Hydrogen in a hard sphere with an electric field

In atomic units and without spin, H = ½p² − 1/r + 0.09z in the continuum ball r < 4, with ψ = 0 at its wall. Enclose E, the lowest level with L_z = 2. Levels are counted within that sector.

Bounds are rounded outwards (lower ones and floors down, upper ones up). Gaps come from the printed numbers.

Split off U = 0.09z, which is at least −0.36 in the ball. The rest separates, and local energies bound its first levels:
level | orbital | at least | with U = −0.36
1 | 3d | 0.6213 | 0.2613
2 | 4f | 1.1430 | 0.7830
3 | 5g | 1.7299 | 1.3699

Try f = r²(4 − r)Y(2, 2), where Y(ℓ, m) are normalized spherical harmonics with Condon–Shortley signs.
  zY(2, 2) = r[(√7/7)Y(3, 2)], and ⟨r⟩ = 14/5.
With ⟨½p²⟩ = 9/8 and ⟨1/r⟩ = 3/8, E ≤ 1.125 − 0.375 ≤ 0.7500, and the variance is 0.5813. Temple's bound E ≥ ⟨H⟩ − variance/(ρ − ⟨H⟩) needs a floor ρ under level 2 but above ⟨H⟩, and 0.7830 is one.

To raise it, replace U by sU − 0.36(1 − s), so that every level rises with s. A floor ρ for one level then stays valid at larger s. There, each negative root of (H − ρ)v = μ(H − ρ)²v in a basis gives a floor ρ + 1/μ for one of the levels below (Lehmann). With 105 polynomials, and each s chosen beforehand from their Ritz values:
s | floor used | new floors, from level 1 | seconds, given the matrices
1 | 1.3699 for level 3 | 0.6068, 1.1366 | 0.009
With ρ = 1.1366 as the floor for level 2, the single function f gives about 0.75000 − 0.5813/0.3866, so E ≥ −0.8. Four orthogonal functions, each normalized, do better:
function | row of H | row of H² | coefficient
r²(4 − r)Y(2, 2) | 0.750000, 0.497576, 0.097085, 0 | 1.143800, 3.110999, 0.225267, 0.134206 | 30
r²(4 − r)(r − 14/5)Y(2, 2) | 0.497576, 2.553571, 0.035132, 0.084385 | 3.110999, 13.393325, 0.258553, 0.634208 | −7
r³(4 − r)Y(3, 2) | 0.097085, 0.035132, 1.375000, 0.780625 | 0.225267, 0.258553, 3.462423, 7.878711 | −4
r³(4 − r)(r − 3)Y(3, 2) | 0, 0.084385, 0.780625, 3.791667 | 0.134206, 0.634208, 7.878711, 30.741838 | 1
That mixture has ⟨H⟩ ≈ 588.175328/966 ≈ 0.608877, ⟨H²⟩ ≈ 361.772599/966 ≈ 0.374506 and variance 0.00377, so 0.6017 ≤ E ≤ 0.6089.

Lehmann's lower bound is Temple's for the best mixture. Here it and Ritz's upper bound use polynomials in r, x, y and z that vanish at the wall, and Δ ≈ 0.530 is the distance to level 2.
degree | functions | Lehmann from 0.7830 | Lehmann from 1.1366 | Ritz | gap/Δ | seconds, given the matrices
3 | 1 | −17 | −0.8 | 0.8 | 3.0 | 0.003
4 | 3 | 0.557 | 0.600 | 0.613 | 0.025 | 0.004
5 | 6 | 0.5974 | 0.6045 | 0.6072 | 0.0051 | 0.005
6 | 10 | 0.60617 | 0.606736 | 0.606821 | 1.6e-4 | 0.004
7 | 15 | 0.606782 | 0.6068042 | 0.6068078 | 6.8e-6 | 0.004
9 | 28 | 0.606807425 | 0.6068074404 | 0.6068074475 | 1.3e-8 | 0.004

The best function has ⟨z⟩ ≈ −0.321 (f has 0), and its largest weights are 0.9728 on Y(2, 2), 0.0269 on Y(3, 2), 2.5e-4 on Y(4, 2) and 1.2e-6 on Y(5, 2) (uncertified).

Scaling the applied field:
factor | steps in s | level 2's floor before | after | lower | upper
0.1 | 0 | 1.1070 | 1.1070 | 0.621209 | 0.621210
0.3 | 1 | 1.0350 | 1.1424 | 0.620039 | 0.620040
0.7 | 1 | 0.8910 | 1.1399 | 0.614204 | 0.614205
1 | 1 | 0.7830 | 1.1366 | 0.606807 | 0.606808
1.3 | 1 | 0.6750 | 1.1322 | 0.596871 | 0.596872